A quantum Hall bilayer at total filling 2/5 of the n = 1 Landau level, with bare Coulomb repulsion

Spin-polarized electrons, half in each of two infinite planes, are confined to the n = 1 Landau level, at total filling ν = 2/5, with no tunnelling. Lengths are in magnetic lengths ℓ, and energies in e²/ℓ. The pair potential is v(r) = 1/r, with transform v̂(k) = 2π/k. The level's form factor is F = 1 − (1/2)x, with x = k². Between the layers it is v_o = v(√(r² + d²)), for separations d = 0.3, 0.6 and 2. We bound ε, the least interaction energy per particle less the uniform mean field, in this projected model.

Bounds are rounded outwards: lower ones and their terms down, and upper ones (the trial states' energies) up. Gaps and percentages come from the printed numbers.

A particle has on average aₘ ≥ 0 partners of relative angular momentum m in its own layer, and bₘ ≥ 0 in the other. The guiding centres Rⱼ have three nonnegative structure factors s = ⟨|Σⱼσⱼ exp(ik·Rⱼ)|²⟩/N, averaged over angles. In s₊, σ = 1 and the mean density's peak is removed; in s₋, σ = ±1 by layer; and in sₓ, σ flips the layer. With [f] = ∫s f exp(−x/2) dx, x = k² and Laguerre's Lₘ(x),

aₘ = 2/5 − 2(−1)ᵐ + ([Lₘ]₊ + [Lₘ]₋)/2, bₘ = 2/5 + ([Lₘ]₊ − [Lₘ]₋)/2, [Lₘ]ₓ = (−1)ᵐ(2 − bₘ).

The last relation holds because swapping a pair's labels is, by the statistics, swapping its positions. Likewise aₘ = 0 for even m. With U_± = F²(v̂ ± v̂_o)/(8π), ε = ε₀ + ([U₊]₊ + [U₋]₋)/2, where ε₀ = −½∫(U₊ + U₋) exp(−x/2) dx = −0.47000, rounded down. Since s ≥ 0, any W ≤ U has [W] ≤ [U], and any Y ≥ 0 has [Y] ≥ 0. A certificate is a W whose moment the constraints bound from below. Interval arithmetic proves each inequality for all x > 0.

d = 0.3.
W₊ = 0.0765L₀ + 0.003L₁ + 0.0715L₂ + 0.0115L₃ = 0.1625 − 0.1805x + 0.106x²/2 − 0.0115x³/6 ≤ U₊
W₋ = 0.0305L₀ + 0.003L₁ + 0.0275L₂ + 0.0025L₃ = 0.0635 − 0.0655x + 0.035x²/2 − 0.0025x³/6 ≤ U₋
Y = 0.001L₀ ≥ 0

x | 0.5 | 1 | 1.5 | 2.2 | 4 | 6.8 | 9.1 | 15
U₊ | 0.3597 | 0.1088 | 0.0216 | 0.0028 | 0.1936 | 0.8048 | 1.467 | 3.581
W₊ | 0.0853 | 0.0331 | 0.0045 | 0.0015 | 0.1658 | 0.7832 | 1.465 | 2.911
U₋ | 0.0380 | 0.0162 | 0.0039 | 0.0006 | 0.0564 | 0.2997 | 0.6219 | 1.874
W₋ | 0.0351 | 0.0151 | 0.0032 | −0.0003 | 0.0548 | 0.2963 | 0.6026 | 1.612
Y | 0.0010 | 0.0010 | 0.0010 | 0.0010 | 0.0010 | 0.0010 | 0.0010 | 0.0010

So [W₊]₊ + [W₋]₋ − [Y]ₓ = 0.37 − 0.325ν + 0.047b₀ + 0.006a₁ + 0.044b₂ + 0.014a₃ + 0.009b₃, and ε ≥ −0.47000 + 0.12000 = −0.35000.

d = 0.6.
W₊ = 0.0715L₀ + 0.008L₁ + 0.061L₂ + 0.0105L₃ = 0.151 − 0.1615x + 0.0925x²/2 − 0.0105x³/6 ≤ U₊
W₋ = 0.0505L₀ + 0.008L₁ + 0.042L₂ + 0.0055L₃ = 0.106 − 0.1085x + 0.0585x²/2 − 0.0055x³/6 ≤ U₋
Y = 0.001L₀ ≥ 0

x | 0.5 | 1 | 1.6 | 2 | 4 | 6.9 | 8.9 | 15
U₊ | 0.3290 | 0.0968 | 0.0116 | 0 | 0.1626 | 0.6894 | 1.164 | 2.994
W₊ | 0.0816 | 0.0340 | 0.0038 | −0.0010 | 0.1330 | 0.6637 | 1.143 | 2.229
U₋ | 0.0688 | 0.0282 | 0.0042 | 0 | 0.0874 | 0.4531 | 0.8309 | 2.460
W₋ | 0.0589 | 0.0258 | 0.0035 | −0.0013 | 0.0813 | 0.4488 | 0.8110 | 1.966
Y | 0.0010 | 0.0010 | 0.0010 | 0.0010 | 0.0010 | 0.0010 | 0.0010 | 0.0010

So [W₊]₊ + [W₋]₋ − [Y]ₓ = 0.384 − 0.302ν + 0.022b₀ + 0.016a₁ + 0.019b₂ + 0.016a₃ + 0.005b₃, and ε ≥ −0.47000 + 0.13160 = −0.33840.

d = 2.
W₊ = 0.07565L₀ + 0.01645L₁ + 0.05655L₂ + 0.0102L₃ = 0.15885 − 0.16015x + 0.08715x²/2 − 0.0102x³/6 ≤ U₊
W₋ = 0.07515L₀ + 0.01655L₁ + 0.05625L₂ + 0.0103L₃ = 0.15825 − 0.15995x + 0.08715x²/2 − 0.0103x³/6 ≤ U₋
Y = 0.0002L₀ − 0.0001L₁ + 0.0001L₂ − 0.0001L₃ = 0.0001 + 0.0002x − 0.0002x²/2 + 0.0001x³/6 ≥ 0

x | 0.5 | 1 | 1.7 | 1.8 | 4 | 7.5 | 7.7 | 10
U₊ | 0.2472 | 0.0710 | 0.0046 | 0.0020 | 0.1273 | 0.6932 | 0.7346 | 1.267
W₊ | 0.0895 | 0.0406 | 0.0042 | 0.0018 | 0.1067 | 0.6916 | 0.7332 | 1.215
U₋ | 0.1505 | 0.0540 | 0.0040 | 0.0017 | 0.1227 | 0.6875 | 0.7289 | 1.263
W₋ | 0.0890 | 0.0402 | 0.0038 | 0.0015 | 0.1058 | 0.6855 | 0.7265 | 1.200
Y | 0.0002 | 0.0002 | 0.0002 | 0.0002 | 0.0004 | 0.0030 | 0.0033 | 0.0088

So [W₊]₊ + [W₋]₋ − [Y]ₓ = 0.4192 − 0.3177ν + 0.0007b₀ + 0.033a₁ + 0.0004b₂ + 0.0205a₃, and ε ≥ −0.47000 + 0.14606 = −0.32394.

Upper bounds come from Hartree–Fock states. In a coherent one every electron is in the layers' even superposition, and in a staggered one each layer has its own shifted copy of the pattern.

State | d = 0.3 | d = 0.6 | d = 2
coherent uniform occupation | −0.1656 | −0.1528 | −0.1284
coherent stripes | −0.2989 (period 5.1) | −0.2822 (period 5.1) | −0.2398 (period 5.1)
coherent triangular Wigner crystal | −0.3024 | −0.2861 | −0.2438
coherent triangular crystal of 2-particle bubbles | −0.3078 | −0.2908 | −0.2471
coherent triangular crystal of 3-particle bubbles | −0.2909 | −0.2752 | −0.2363
staggered stripes | −0.2959 (period 10) | −0.2757 (period 9.3) | −0.2549 (period 5.6)
staggered triangular Wigner crystal | −0.2898 | −0.2897 | −0.2890
staggered square Wigner crystal | −0.2946 | −0.2920 | −0.2869
staggered square crystal of 2-particle bubbles | −0.2995 | −0.2858 | −0.2510

Optimized lower bounds follow, first from the pair constraints up to a given m, and last with one group of them left out.

Constraints | d = 0.3 | d = 0.6 | d = 2 | Time
s ≥ 0 alone | −0.4700 | −0.4700 | −0.4700 | –
m ≤ 1 | −0.4700 | −0.4700 | −0.4700 | 0.09 s
m ≤ 3 | −0.3471 | −0.3346 | −0.3230 | 0.1 s
m ≤ 5 | −0.3456 | −0.3306 | −0.3114 | 0.2 s
m ≤ 7 | −0.3455 | −0.3306 | −0.3101 | 0.3 s
m ≤ 11 | −0.3452 | −0.3302 | −0.3100 | 0.4 s
m ≤ 15 | −0.3451 | −0.3299 | −0.3098 | 0.6 s
m ≤ 19 | −0.3451 | −0.3299 | −0.3097 | 0.6 s
m ≤ 19 without the statistics' zeros | −0.3453 | −0.3300 | −0.3099 | –
m ≤ 18 without aₘ ≥ 0 | −0.3575 | −0.3483 | −0.3427 | –
m ≤ 19 without bₘ ≥ 0 | −0.3869 | −0.3480 | −0.3108 | –
m ≤ 19 without sₓ ≥ 0 | −0.3451 | −0.3299 | −0.3097 | –

With gaps relative to the best trial energy:
At d = 0.3, −0.3451 ≤ ε ≤ −0.3078 (12%).
At d = 0.6, −0.3299 ≤ ε ≤ −0.2920 (13%).
At d = 2, −0.3097 ≤ ε ≤ −0.2890 (7.2%).

The first amplitudes at the relaxations' optima are uncertified, and 0 means under 0.0005.

m | 0 | 1 | 2 | 3 | 4 | 5 | 6 | 7
pseudopotential Vₘ in a layer | 0.609 | 0.415 | 0.450 | 0.315 | 0.264 | 0.232 | 0.210 | 0.194
d = 0.3, Vₘ across | 0.542 | 0.406 | 0.392 | 0.309 | 0.261 | 0.231 | 0.209 | 0.193
d = 0.3, aₘ | 0 | 0 | 0 | 0 | 0 | 1.45 | 0 | 1.02
d = 0.3, bₘ | 0 | 0.61 | 0 | 0 | 0 | 3.88 | 0.46 | 0
d = 0.6, Vₘ across | 0.487 | 0.387 | 0.354 | 0.296 | 0.256 | 0.228 | 0.207 | 0.192
d = 0.6, aₘ | 0 | 0 | 0 | 0 | 0 | 0.01 | 0 | 3.55
d = 0.6, bₘ | 0 | 0.76 | 0 | 0 | 0 | 3.92 | 0 | 0
d = 2, Vₘ across | 0.323 | 0.287 | 0.260 | 0.237 | 0.217 | 0.201 | 0.187 | 0.176
d = 2, aₘ | 0 | 0 | 0 | 0 | 0 | 0 | 0 | 1.20
d = 2, bₘ | 0 | 1.04 | 0 | 0 | 0 | 2.56 | 0.77 | 0